Order of two Bloch levels at X in a simple cubic lattice with space group Pm3̄m

A particle in the infinite continuum has H = −∇² + V, with

V = −0.1 C₁ + 0.8 C₂ + 0.2 C₃
C₁ = cos(x + y) + cos(x − y) + cyclic
C₂ = cos x cos y cos z
C₃ = cos 2x + cos 2y + cos 2z

Lengths are in units of a/2π and energies of (2πħ/a)²/2m, for a cube of side a. Reciprocal vectors G = (h, j, l) have integer entries, and |G|² = h² + j² + l².

At Bloch vector k = (1/2, 0, 0), sector A is even under (x, y, z) → (−x, y, z), (x, −z, −y) and (x, y, −z). Sector B is even under (x, −z, −y) and (x, −y, z), and odd under (−x, y, z). Bound their lowest levels, E_A and E_B, and Δ = E_B − E_A. “+ cyclic” adds the two images, under x → y → z → x, of all the terms before it in its sum.

Bounds are rounded outwards (lower ones down, upper ones up), and each term in a sum's upper bound is rounded up. Percentages, and bounds on Δ for this V, come from the printed numbers.

Term by term V ≥ −(0.1×6 + 0.8×1 + 0.2×3) = −2, and subdividing the cell proves V ≥ v = −0.801.

Sector A has symmetrized waves of kinetic energy 0.25, 1.25, 2.25, …, of which eight are needed.

function | kinetic energy t | mean square
f₁ = cos(x/2) | 0.25 | 1/2
f₂ = cos(x/2) cos y + cos(x/2) cos z | 1.25 | 1/2
f₃ = cos(3x/2) | 2.25 | 1/2
f₄ = cos(x/2) cos y cos z | 2.25 | 1/8
f₅ = cos(3x/2) cos y + cos(3x/2) cos z | 3.25 | 1/2
f₆ = cos(3x/2) cos y cos z | 4.25 | 1/8
f₇ = cos(x/2) cos 2y + cos(x/2) cos 2z | 4.25 | 1/2
f₈ = cos(5x/2) | 6.25 | 1/2

C₁f₁ = f₂ + 2 f₄ + f₅
C₂f₁ = (1/2) f₄ + (1/2) f₆
C₃f₁ = (1/2) f₃ + f₇ + (1/2) f₈
Vf₁ = −0.1 f₂ + 0.1 f₃ + 0.2 f₄ − 0.1 f₅ + 0.4 f₆ + 0.2 f₇ + 0.1 f₈

So f₁ has energy θ = 0.25, and squared couplings (after normalization) w₂ = 0.1² = 0.01, w₃ = 0.1² = 0.01, w₄ = 0.2²/4 = 0.01, w₅ = 0.1² = 0.01, w₆ = 0.4²/4 = 0.04, w₇ = 0.2² = 0.04 and w₈ = 0.1² = 0.01. W = V − v is nonnegative with mean 0.801 in f₁, so Cauchy–Schwarz gives W ≥ |Wf₁⟩⟨Wf₁|/⟨f₁, Wf₁⟩ (Aronszajn). This rank-one term lifts the lowest level of −∇² + v from −0.551 to at least E, for any E between that and the next level, 0.449, at which Σ w/(t + v − E) ≤ 0.801²/(E + 0.551) − 0.801. At E = 0.174 the left side is 0.01/0.275 + 0.02/1.275 + 0.01/2.275 + 0.08/3.275 + 0.01/5.275 ≤ 0.0364 + 0.0157 + 0.0044 + 0.0245 + 0.0019 = 0.0829 and the right is at least 0.0839, so E_A ≥ 0.174. V averages 0.2 in f₂, so f₁ + u f₂ has energy (0.25 − 0.2 u + 1.45 u²)/(1 + u²), and u = 0.083 gives E_A ≤ 0.242.

Sector B starts at t = 0.25, 1.25, 2.25, …, of which eight are needed.

function | t | mean square
g₁ = sin(x/2) | 0.25 | 1/2
g₂ = sin(x/2) cos y + sin(x/2) cos z | 1.25 | 1/2
g₃ = sin(3x/2) | 2.25 | 1/2
g₄ = sin(x/2) cos y cos z | 2.25 | 1/8
g₅ = sin(3x/2) cos y + sin(3x/2) cos z | 3.25 | 1/2
g₆ = sin(3x/2) cos y cos z | 4.25 | 1/8
g₇ = sin(x/2) cos 2y + sin(x/2) cos 2z | 4.25 | 1/2
g₈ = sin(5x/2) | 6.25 | 1/2

C₁g₁ = −g₂ + 2 g₄ + g₅
C₂g₁ = −(1/2) g₄ + (1/2) g₆
C₃g₁ = −(1/2) g₃ + g₇ + (1/2) g₈
Vg₁ = 0.1 g₂ − 0.1 g₃ − 0.6 g₄ − 0.1 g₅ + 0.4 g₆ + 0.2 g₇ + 0.1 g₈

Here θ = 0.25, and w₂ = 0.1² = 0.01, w₃ = 0.1² = 0.01, w₄ = 0.6²/4 = 0.09, w₅ = 0.1² = 0.01, w₆ = 0.4²/4 = 0.04, w₇ = 0.2² = 0.04 and w₈ = 0.1² = 0.01. Now W has mean 0.801, and E = 0.13 lies between −0.551 and 0.449. The sum is 0.01/0.319 + 0.1/1.319 + 0.01/2.319 + 0.08/3.319 + 0.01/5.319 ≤ 0.032 + 0.076 + 0.005 + 0.025 + 0.002 = 0.140, against 0.801²/0.681 − 0.801 ≥ 0.141, so E_B ≥ 0.13. V averages 0.2 in g₄, so g₁ + u g₄ has energy (0.25 − 0.3 u + 0.6125 u²)/(1 + 0.25 u²), and u = 0.27 gives E_B ≤ 0.21.

So far −0.112 ≤ Δ ≤ 0.036, which leaves the order open. Now let P project on a sector's n functions of least kinetic energy, listed above or not. Ritz's upper bound ignores the rest. Schur's lower bound keeps the couplings to them, but lowers V to −0.801 among them. Aronszajn's lowers W = V + 0.801 ≥ 0 to WP(PWP)⁻¹PW, and also bounds the second level, which Temple's inequality needs.

sector | n | Ritz (upper) | Schur | Aronszajn | Temple | (upper − best lower)/splitting | time
A | 1 | 0.250 | 0.168 | 0.174 | −0.291 | 185% | 5 ms
A | 4 | 0.235 | 0.206 | 0.208 | 0.153 | 66% | 4 ms
A | 10 | 0.21407 | 0.21383 | 0.21383 | 0.21254 | 0.58% | 5 ms
A | 22 | 0.2138700 | 0.2138630 | 0.2138631 | 0.2137894 | 0.017% | 6 ms
A | 50 | 0.21386356 | 0.21386355 | 0.21386355 | 0.21386348 | 2.4×10⁻⁵% | 9 ms
B | 1 | 0.25 | 0.11 | 0.13 | −0.67 | 292% | 5 ms
B | 4 | 0.194 | 0.165 | 0.166 | 0.086 | 68% | 5 ms
B | 10 | 0.17310 | 0.17268 | 0.17269 | 0.16931 | 1.0% | 5 ms
B | 22 | 0.1727402 | 0.1727318 | 0.1727319 | 0.1726095 | 0.020% | 6 ms
B | 50 | 0.17273237 | 0.17273235 | 0.17273235 | 0.17273218 | 4.9×10⁻⁵% | 7 ms

Hence −0.04113121 ≤ Δ ≤ −0.04113118, and B is lower. Among all the levels at this k (uncertified), E_A is band 2 and E_B is band 1.

First-order perturbation theory gives Δ = 0, missing the splitting. Second order gives 0.25 − 0.01/1 − 0.02/2 − 0.01/3 − 0.08/4 − 0.01/6 ≈ 0.2050 for A, which is provably too low, by about 22% of |Δ|. For B it gives 0.25 − 0.01/1 − 0.1/2 − 0.01/3 − 0.08/4 − 0.01/6 ≈ 0.1650, which is provably too low, by about 19% of |Δ|.

By Hellmann–Feynman, ⟨C⟩ is a level's slope in that term's amplitude. Every term has mean 0 in f₁ and g₁. The means in the converged states are uncertified, and the last column is proved.

term | mean in state A | in state B | Δ without the term
C₁ | 0.10 | 0.64 | [−0.000001, 0.000001]
C₂ | −0.03 | −0.09 | [−0.000001, 0.000001]
C₃ | −0.14 | −0.07 | [−0.0583, −0.0582]